Is there a gap in a chain that penalizes one entangled pair state?

Each site of an infinite chain has the states |0⟩, |1⟩, |2⟩, and H = Σhᵢ, where hᵢ acts on 2 consecutive sites as P₁, the projector on
P₁: 2|02⟩ + |10⟩ + 3|21⟩
Bound Δ, the infimum of the positive spectrum over all finite defects and domain walls between zero-energy states.

All bounds are rounded outwards (lower ones down, upper ones up). The percentage after “at least” comes from the printed bounds, and is rounded down.

Up to period 3, the repeating patterns on which no term acts are 0, 1, 2 and 012.

Upper bounds. H maps a finite defect in such patterns only to other shapes and positions of it, and any positive level among these is at least Δ (z is the Bloch phase per step, tried at ±1). A search of hundreds of defects for low levels gave these examples:
- …111 0 222… and …111 21 222… form a closed class, which travels in steps of 1. On it 14H = [[5+2z+2z⁻¹,3+6z⁻¹], [3+6z,9]]. At z = −1 there is 1 zero mode, and the next level is 5/7.
- …222 1 000… and …222 02 000… form a closed class, which travels in steps of 1. On it 14H = [[10+3z+3z⁻¹,6+2z⁻¹], [6+2z,4]]. At z = −1 there is 1 zero mode, and the next level is 4/7.
- …000 2 111… and …000 10 111… form a closed class, which travels in steps of 1. On it 14H = [[13+6z+6z⁻¹,2+3z⁻¹], [2+3z,1]]. At z = −1 there is 1 zero mode, and the next level is 1/7.

On 3 sites, h₁+h₂ splits the strings on which it acts into connected classes:
002 010 021 101 211: [[4,2,6,0,0], [2,1,3,0,0], [6,3,13,2,6], [0,0,2,1,3], [0,0,6,3,9]]/14, eigenvalues 0 (×3), 4/7, 10/7
020 100 202 210 221: [[4,2,0,6,0], [2,1,0,3,0], [0,0,4,2,6], [6,3,2,10,3], [0,0,6,3,9]]/14, eigenvalues 0 (×3), 11/14, 17/14
022 102 110 121 212: [[4,2,0,0,6], [2,5,2,6,3], [0,2,1,3,0], [0,6,3,9,0], [6,3,0,0,9]]/14, eigenvalues 0 (×3), 6/7, 8/7

Lower bounds. Let εₘ be the least nonzero level of m consecutive terms with open ends. Terms more than 1 apart commute, so their products are ≥ 0, and ‖h‖ ≤ 1. Squaring the block and adding its translates, as Knabe did, then gives Δ ≥ (mεₘ − 1)/(m − 1). A semidefinite program also finds a γ for which H² − γH splits into positive m-term pieces and positive distant products, so Δ ≥ γ.
m | largest matrix | εₘ ≥ | in the class of | Knabe | unknowns in the program | γ | seconds
2 | 5 | 4/7 | 002 | 1/7 | 1 | 1/7 | <0.01
3 | 15 | 0.3939 | 0002 | 0.0908 | – | not run | <0.01
4 | 29 | 0.3065 | 00002 | 0.0753 | – | not run | 0.01
5 | 87 | 0.2576 | 000002 | 0.072 | – | not run | 0.04
6 | 181 | 0.2277 | 0000002 | 0.0732 | – | not run | 0.1

A short certificate, checked exactly, is M = {h₁,h₂} + (3/7)h₁ + (3/7)h₂ ≥ 0, with h² = h. The anticommutators have total weight 1 at distance 1, as in H², and farther terms commute and have products ≥ 0. So the translates of M add up to at most H² − (1/7)H, and Δ ≥ 1/7. On each class of connected states on which a term acts, M is
002 010 021 101 211: [[12,6,30,6,18], [6,3,15,3,9], [30,15,75,15,45], [6,3,15,3,9], [18,9,45,9,27]]/98, eigenvalues 0 (×4), 60/49
020 100 202 210 221: [[24,12,12,42,18], [12,6,6,21,9], [12,6,24,30,36], [42,21,30,78,45], [18,9,36,45,54]]/196, eigenvalues 0 (×3), 33/196, 153/196
022 102 110 121 212: [[12,10,2,6,18], [10,19,7,21,15], [2,7,3,9,3], [6,21,9,27,9], [18,15,3,9,27]]/98, eigenvalues 0 (×3), 12/49, 32/49

The certificate meets the last defect's level, so Δ = 1/7 exactly. The level ε₆ exceeds Δ by at least 59%.